Temple and Schur bounds for Fe₃ as a sulfide-bridged triangle

Sites 1, 2 are Fe³⁺ (s = 5/2); site 3 is Fe²⁺ (s = 2). H = Σ J Sᵢ·Sⱼ over 3 bonds (model values, cm⁻¹):
J = 270 on 1–2
J = 120 on 1–3
J = 90 on 2–3
Bound E(S), the lowest energy of total spin S, and find the ground state's spin.

Bounds are rounded outwards (lower ones down, upper ones up), and the terms of Schur's sum are rounded up. Errors and differences come from the printed numbers.

With S(…) summing spins, H is H₀ = 270 S₁·S₂ + 90 S(1,2)·S₃ plus V = 30 S₁·S₃. If S(1,2) has spin a, H₀ has Kambe's levels ε = 90 a(a+1) + 45 S(S+1) − 2632.5. Also 30 S₁·S₃ ≥ −30×2×(5/2 + 1) = −210.

By Weyl, a sector's nth level is at least its nth ε − 210; ρ is this bound for n = 2. Its first Kambe state has ⟨H⟩ = η ≥ E, where each bond of V adds J × projection factors × the dot product of the groups it joins. V's squared elements w to other states follow from 6j symbols, and only nonzero ones are listed. Temple gives E ≥ η − Σw/(ρ − η) if η < ρ. The Schur complement gives E ≥ L if L < ρ and Σ w/(ε − 210 − L) ≤ η − L.

S = 1, 3 multiplets: a = 1 at ε = −2362.5, 2 at −2002.5, 3 at −1462.5.
  η = −2362.5 + 30×(1/2)×(−3) = −2407.5, and ρ = −2212.5.
  To a = 2 at −2002.5: w = 30²×24/5 = 4320
  Temple: E ≥ −2407.5 − 4320/195 ≥ −2429.7.
  Schur: L = −2427.6 works, as 4320/215.1 ≤ 20.09 ≤ 20.1.

S = 2, 5 multiplets: a = 0 at ε = −2362.5, 1 at −2182.5, 2 at −1822.5, 3 at −1282.5, …
  η = −2362.5 + 0 = −2362.5, and ρ = −2392.5.
  To a = 1 at −2182.5: w = 30²×35/2 = 15750
  Temple fails, as η ≥ ρ.
  Schur: L = −2503.9 works, as 15750/111.4 ≤ 141.39 ≤ 141.4.

Diagonalization certifies −2420.213 ≤ E(1) ≤ −2420.212. Errors from that upper end, relative to η − E ≈ −2407.5 + 2420.212 = 12.712, with Schur and Ritz keeping the lowest Kambe states exactly:
  Weyl: ≥ −2572.5 (1198%)
  Temple: ≥ −2429.7 (75%)
  1 state: ≥ −2427.6 (58%), ≤ −2407.5 (100%)
  2 states: ≥ −2420.226 (0.11%), ≤ −2420.10 (0.88%)

For other spins Weyl gives E(0) ≥ −2302.5 from a = 2, E(3) ≥ −2122.5 from a = 1, E(4) ≥ −1402.5 from a = 2, and no less for the rest. That leaves S = 1 and 2 open. With every sector diagonalized, E(2) ≤ −2434.42 and any other spin has E ≥ −2420.213, so 2 is lowest, by at least 14.207 cm⁻¹.